An image state outside a metal in a pressing field

The image charge is 1, and its plane lies β = 3 behind the wall, so v = 0.25/(z + 3). In atomic units H = −½ d²/dz² + V on the continuum z > 0, with a hard wall at 0 and V = −v + 0.0005z. Enclose E, the third level.

Bounds are rounded outwards (lower ones down, upper ones up), and coefficients so as to lower each tangent and raise the parabola; even an exact value may get a small safety margin. Gaps and percentages come from the printed numbers.

Near 0, v ≈ 1/12 − (1/36)z, and far out v ≈ 0.25/z − 0.75/z². Since V ≥ −0.25/z, the Coulomb level with two nodes, n = 3, gives E ≥ −0.25²/(2·3²) = −1/288. V is convex in 1/z, so it lies above its tangent at z = 21, 0.01969 − 0.412/z. Hence E ≥ 0.01969 − 0.412²/(2·3²) ≥ 0.01025. V is concave in z², so it lies below the parabola −0.00085 + 0.000009617z² that touches at z = 35. Its frequency is ω = √0.000019234, so E ≤ −0.00085 + 5.5ω ≤ 0.02328.

Some values, each from the unrounded v:
z | z·v | V | tangent | parabola
1 | 0.0625 | −0.0620 | −0.392 | −8.40e-4
3 | 0.125 | −0.0402 | −0.118 | −7.63e-4
8 | 0.182 | −0.0187 | −0.0318 | −2.35e-4
20 | 0.217 | −8.70e-4 | −9.10e-4 | 0.00300
30 | 0.227 | 0.00742 | 0.00596 | 0.00781
50 | 0.236 | 0.0203 | 0.0115 | 0.0232
80 | 0.241 | 0.0370 | 0.0145 | 0.0607
200 | 0.246 | 0.0988 | 0.0176 | 0.384

Temple's E ≥ ⟨H⟩ − variance/(ρ − ⟨H⟩) needs a floor ρ under all but three levels. The tangent at z = 27, with n = 4, gives 0.02616 − 0.5671²/(2·4²) ≥ 0.0161, which is below E. Counting nodes in a staircase below V gives ρ = 0.02562.

Lehmann's and Ritz's bounds from z (1 + αz)exp(−αz), with a geometric sequence of α chosen afresh in each row. The moments (uncertified) are Ritz's, and the variance is that of the mixture with the highest Temple bound. Gaps are relative to the last ⟨v⟩.
functions | first α | ratio | ⟨z⟩ | ⟨v⟩ | variance | lower | upper | gap/⟨v⟩ | seconds, given the α
3 | 0.12 | 1.2 | 37.0 | 0.00945 | 2.6e-5 | 0.0152 | 0.0195 | 0.44 | 0.02
4 | 0.09 | 1.2 | 35.0 | 0.00971 | 1.6e-5 | 0.0167 | 0.0190 | 0.24 | 0.02
5 | 0.1 | 1.2 | 34.5 | 0.00934 | 5.4e-6 | 0.01798 | 0.01852 | 0.055 | 0.02
7 | 0.09 | 1.2 | 32.5 | 0.00969 | 1.4e-6 | 0.018179 | 0.018243 | 0.0066 | 0.03
10 | 0.09 | 1.2 | 32.1 | 0.00975 | 6.4e-8 | 0.0182052 | 0.0182118 | 6.8e-4 | 0.03
14 | 0.06 | 1.2 | 32.1 | 0.00975 | 2.1e-9 | 0.01821095 | 0.01821115 | 2.1e-5 | 0.06
19 | 0.08 | 1.2 | 32.1 | 0.00975 | 1.8e-10 | 0.018211091 | 0.018211116 | 2.6e-6 | 0.08

So 0.018211091 ≤ E ≤ 0.018211116. Half of the variance comes from z < 9.5 with three functions, and from z < 57 with 19. Relative to ⟨v⟩, the earlier lower bounds fall short of the best upper one by 222% (Coulomb) and 82% (tangent).

Some low levels:
level | tangent | parabola | lower | upper
1 | −0.01133 | −0.00301 | −0.0075738 | −0.0075737
2 | 0.00244 | 0.01338 | 0.0084407 | 0.0084414
3 | 0.01025 | 0.02328 | 0.0182110 | 0.0182112
4 | 0.0161 | 0.0312 | 0.0259666 | 0.0259718